Ten electrons in a three-dimensional parabolic dot

N = 10 electrons have H = Σ½(pᵢ² + rᵢ²) + ΣV(rᵢⱼ) on ℝ³, in oscillator units, with V = 0.25/r for each of 45 pair distances r. This is Hooke's atom with ω = 16 in atomic units. E is the ground-state energy.

Bounds are rounded outwards (lower ones down, upper ones up), and the constants in the tangent and Onsager bounds in the safe direction. Gaps come from the printed numbers.

Filling shells gives 2 × 1.5 + 6 × 2.5 + 2 × 3.5 = 25 for V = 0, of which 23.5 is internal. Keeping fractions x of the internal kinetic energy and y of the trap leaves 23.5√(xy).

Tangent: convexity in r² gives 1/r ≥ 3/(2 × 2.4) − r²/(2 × 2.4³). Over 45 pairs that uses 10 × 0.25/2.4³ ≤ 0.18085 of the trap, so E ≥ 1.5 + 23.5√0.81915 + 16.875/2.4, at least 29.80.

Pairs: give them 0.05 of the kinetic energy and 0.24 of the trap, as 0.1p²/10 + 0.24r²/20 + 0.25/r each. Its levels are certified to be at least 0.1911 if even and 0.1954 if odd, and the Young diagram [2⁵] allows the most even pairs, (45 − 15)/2 = 15. So E ≥ 1.5 + 23.5√(0.95 × 0.76) + 15 × 0.1911 + 30 × 0.1954 ≥ 30.19. Giving them everything, as Hall and Post do, yields 27.51.

Onsager: centre a countercharge 10 on the centre of mass, ρ = 0, filling a ball of radius 2.35. Its potential is at least 15(1 − ρ²/16.5675)/2.35, and its self-energy is 60/2.35. Spreading each electron in a ball of radius 2.35/∛10 costs at most 0.9∛10/2.35. As field energy is positive, ΣV + 0.19264 × ½Σρᵢ² ≥ 0.25 × (38.297 − 8.252) up to rounding, so E ≥ 1.5 + 23.5√0.80736 + 7.511, at least 30.12.

From above, average the C(12, 2) determinants of least quanta at internal frequency Ω. By relative quanta q, with 1/r in units of √(Ω/2π):
q | pairs | ⟨1/r⟩ | product
0 | 1555/176 | 2 | 17.670
1 | 585/22 | 4/3 | 35.455
2 | 475/88 | 7/6 | 6.297
3 | 45/11 | 1 | 4.091
4 | 15/176 | 11/12 | 0.078
The sum is 63.591, so the energy is 1.5 + 11.75(Ω + 1/Ω) + 6.342√Ω, and Ω = 0.88 gives E ≤ 31.15.

Relative to the shift 31.15 − 25, the gaps are 22% for the tangent, 16% for pairs and 17% for Onsager, so 30.19 ≤ E ≤ 31.15.

For other N:
N | free | tangent point | tangent bound | radius | Onsager | Ω | upper
5 | 10.5 | 2.2 | 11.65 | 2.2 | 11.63 | 0.92 | 12.00
9 | 21.5 | 2.35 | 25.42 | 2.3 | 25.64 | 0.89 | 26.53
11 | 28.5 | 2.45 | 34.26 | 2.4 | 34.71 | 0.88 | 35.88
20 | 60 | 2.7 | 78.41 | 2.6 | 80.90 | 0.83 | 83.47